Delsarte–Yudin bounds for 53 particles on the sphere S² with the double-Gaussian potential exp(−r²) − 0.25 exp(−0.25r²)

N = 53 classical particles lie on the unit sphere in ℝ³, and r is the chord between two. The energy E sums exp(−r²) − 0.25 exp(−0.25r²) over all 1378 pairs, and E₀ is its minimum. Particles may coincide.

Bounds, including those on the energy's second difference in N, are rounded outwards (lower ones down, upper ones up). Gaps and the slack on the trial come from the printed bounds.

Write exp(−r²) − 0.25 exp(−0.25r²) as f(t), with t = x·y = 1 − r²/2. The zonal polynomials of S² are P₁ = t, P₂ = (3t² − 1)/2, P₃ = (5t³ − 3t)/2, P₄ = (35t⁴ − 30t² + 3)/8, P₅ = (63t⁵ − 70t³ + 15t)/8, … By the addition theorem, each structure factor S_k = 1 + (2/53) Σ_pairs P_k(t) is a sum of squares. For h = Σ c_k P_k,
E = 1404.5 c₀ − 26.5 h(1) + Σ_pairs (f − h) + 26.5 Σ_(k≥1) c_k S_k,
so E₀ ≥ 1404.5 c₀ − 26.5 h(1) if h ≤ f and c₁, c₂, … ≥ 0. Numerically f = 0.0874 + 0.318 P₁ + 0.225 P₂ + 0.0885 P₃ + 0.0246 P₄ + 0.00533 P₅ + 0.000951 P₆ + 0.000144 P₇ + (1.90×10⁻⁵) P₈ + … No coefficient with 1 ≤ k ≤ 20 is below −10⁻⁵.

Linear programs find h, and interval arithmetic proves h ≤ f. The dual optimum (uncertified) gives a particle w partners at each contact point t, and its first negative S_k shows the least degree worth trying next.
degree | t (w) with w ≥ 0.01 | f(t) | lower bound | next S_k ≤ −0.002 (k ≤ 30) | seconds
1 | −0.019 (52) | −0.02 | −28 | S₂ = −25 | 0.06
2 | −1 (13), 0.307 (39) | −0.074, 0.073 | 50.5 | S₃ = −27 | 0.03
3 | −0.586 (25.9), 0.545 (26.1) | −0.071, 0.203 | 91.6 | S₄ = −19 | 0.04
4 | −1 (5.8), −0.306 (26.6), 0.655 (19.7) | −0.074, −0.057, 0.291 | 100.42 | S₅ = −19 | 0.05
5 | −0.78 (14.4), −0.024 (23), 0.736 (14.6) | −0.074, −0.021, 0.371 | 102.519 | S₆ = −15 | 0.05
7 | −0.865 (8.9), −0.359 (16.8), 0.302 (16.8), 0.815 (9.4) | −0.074, −0.061, 0.071, 0.463 | 102.86014 | S₈ = −12 | 0.06
9 | −0.91 (6), −0.558 (12.2), −0.041 (14.5), 0.48 (12.4), 0.851 (6.9) | −0.074, −0.07, −0.024, 0.161, 0.51 | 102.86554 | S₁₀ = −8.5 | 0.06
12 | −1 (0.87), …, −0.243 (10.8), 0.178 (11.1), 0.572 (9.4), 0.865 (5.9) | −0.074, …, −0.051, 0.027, 0.223, 0.53 | 102.865590 | S₁₅ = −4.0 | 0.04
30 | −0.97 (1.2), …, 0.191 (8.1), 0.504 (5.2), 0.62 (5), 0.866 (5.7) | −0.074, …, 0.031, 0.176, 0.261, 0.531 | 102.865590 | – | 0.07

The best of 85 descents has, numerically, 53 inequivalent sites and the Delaunay coordinations 5 (×14), 6 (×37), 7 (×2), with t from −1 to 0.901. Its S_k start 0, 0, 0, 6×10⁻¹¹, 6×10⁻⁹, 3×10⁻⁷, 1.3×10⁻⁵, 0.00077. Its verified energy gives 102.865590 ≤ E₀ ≤ 102.865593. Random positions average 120.42, so the correlation energy (the amount that the upper bound saves) is 17.55. Relative to the correlation energy, the gap is 746% at degree 1, 298% at 2, 64% at 3, 14% at 4, 2.0% at 5, 0.031% at 7, 0.00030% at 9, under 0.0001% at 12 and under 0.0001% at 30.

A short certificate is exactly
h = 0.0873903 + 0.317876 P₁ + 0.225229 P₂ + 0.088473 P₃ + 0.024582 P₄ + 0.005331 P₅ + 0.000951 P₆ + 0.000144 P₇ + 0.000019 P₈ + 0.000002 P₉,
with h ≤ f proved on 8 subintervals. It has h(1) = 0.7499973 against f(1) = 0.75, so E₀ ≥ 102.864747. Its slack on the trial is 0.000846. From unrounded values, the S_k supply 0.2% of that. The table shares out the rest, assigning the trial's pairs to the nearest local minimum of f − h.
t | P₁, P₂, P₃, P₄, P₅, P₆, P₇, P₈, P₉ | f | h | pairs | share of slack
−1 | −1, 1, −1, 1, −1, 1, −1, 1, −1 | −0.0736542 | −0.0736547 | 203 | 19.0%
−0.454 | −0.454, −0.191, 0.447, −0.212, −0.184, 0.33, −0.12, −0.186, 0.267 | −0.0662544 | −0.0662545 | 543 | 18.6%
0.588 | 0.588, 0.019, −0.374, −0.399, −0.123, 0.2, 0.323, 0.182, −0.086 | 0.2352152 | 0.2352146 | 632 | 62.2%

The same h gives E₀ ≥ 0.04369515N² − 0.37499865N for every N.
N | lower | upper
51 | 94.526154 | 94.526936
52 | 98.651755 | 98.652566
53 | 102.864747 | 102.865593
54 | 107.165130 | 107.166007
55 | 111.552903 | 111.553816
With the best bounds for 53, this puts E₀(54) − 2E₀(53) + E₀(52) between 0.0856 and 0.0874.